Three spinless fermions in a double well, in one dimension

Three spinless fermions (ħ = m = 1) move in the continuum on the whole line, in the potential v(x) = −4 exp(−(x + 1)²) − 4.5 exp(−(x − 1)²). They have the softened dipolar repulsion w(r) = 0.5/(r² + 0.5625)^(3/2). E is the lowest level, and E′ the second level.

Bounds, including those on v and orbital energies, are rounded outwards (lower ones down, upper ones up). Gaps come from the printed numbers.

Cutting the line at ±14 with Neumann conditions can only lower E, and v ≥ −0.001 outside. With one, two or three particles out there, their repulsion dropped and the rest bounded as below, the energy is at least −6.332 − 0.001 = −6.333, −3.565 − 2 × 0.001 = −3.567 or −3 × 0.001 = −0.003. So a lower bound for |x| < 14 holds on the whole line, up to −6.333.

Inside the cuts, orbitals 1 to 7 have energies of at least −3.565, −2.885, −1.456, −0.420, 0.006, 0.009, 0.060. Dropping w gives E ≥ −3.565 − 2.885 − 1.456 = −7.906.

A preliminary trial state gives E ≤ −7.41. Bazley's inequality w ≥ P[P(w + c)⁻¹P]⁻¹P − c holds for any projection P and shift c > 0. If P keeps the orbital products with energy under the cutoff −7.41 + 3c, all others stay at or above −7.41, and a finite matrix gives the bound. Projected singly, the pairs in the orbitals (1,2,3), even or odd under exchange, would trade means for harmonic means:
pair | number | ⟨w⟩ | 1/⟨1/(w + 0.3)⟩ − 0.3
(1,2) odd | 1 | 0.331 − 0.206 ≈ 0.125 | 0.094
(1,3) odd | 1 | 0.340 − 0.140 ≈ 0.200 | 0.143
(2,3) odd | 1 | 0.313 − 0.126 ≈ 0.187 | 0.118
First order is about −7.906 + 0.125 + 0.200 + 0.187 ≈ −7.394. The cutoff −6.51 keeps two states and gives −7.531. The best trial state's main configurations in the first eight orbitals have these uncertified weights.
orbitals | energy | in that matrix's lowest state | in the best trial state (hard-wall orbitals)
(1,2,3) | −3.565 − 2.885 − 1.456 = −7.906 | 1.0000 | 0.9921
(1,3,4) | −3.565 − 1.456 − 0.420 = −5.441 | left out | 0.0029
(1,2,7) | −3.565 − 2.885 + 0.060 = −6.390 | left out | 0.0010
(1,2,5) | −3.565 − 2.885 + 0.006 = −6.444 | left out | 0.0004
all others | – | under 0.0005 | 0.0036

Rayleigh–Ritz with walls at ±14 gives upper bounds, and gaps are relative to w's effect, 0.493.
c | cutoff | Neumann states | lower | upper | gap | time
0.3 | −6.51 | 2 | −7.54 | −7.39 | 30% | 60 ms
0.5 | −5.91 | 10 | −7.490 | −7.399 | 18% | 70 ms
1 | −4.41 | 29 | −7.447 | −7.409 | 7.7% | 80 ms
1.5 | −2.91 | 105 | −7.430 | −7.410 | 4.1% | 0.11 s
2 | −1.41 | 288 | −7.424 | −7.411 | 2.6% | 0.17 s
3 | 1.59 | 1096 | −7.4177 | −7.4131 | 0.93% | 0.85 s
So −7.4177 ≤ E ≤ −7.4131. Removing particles in turn leaves two particles in [−6.33125, −6.33119], costing 1.08185 to 1.08651, then one particle in [−3.56489, −3.56488], costing 2.76630 to 2.76637.

The same method encloses the other state.
state | bound without w (inside the cuts) | main orbitals and weight | lower | upper | minus E
second level | −6.870 | (1,2,4), 95% | −6.4811 | −6.4780 | [0.9320, 0.9397]

Other repulsions give:
w | E | E′ − E
0.05/(r² + 0.5625)^(3/2) | [−7.85397, −7.85378] | [1.02731, 1.02764]
0.125/(r² + 0.5625)^(3/2) | [−7.7792, −7.7780] | [1.01339, 1.01537]
0.25/(r² + 0.5625)^(3/2) | [−7.6573, −7.6536] | [0.9876, 0.9941]
0.75/(r² + 0.5625)^(3/2) | [−7.200, −7.178] | [0.850, 0.884]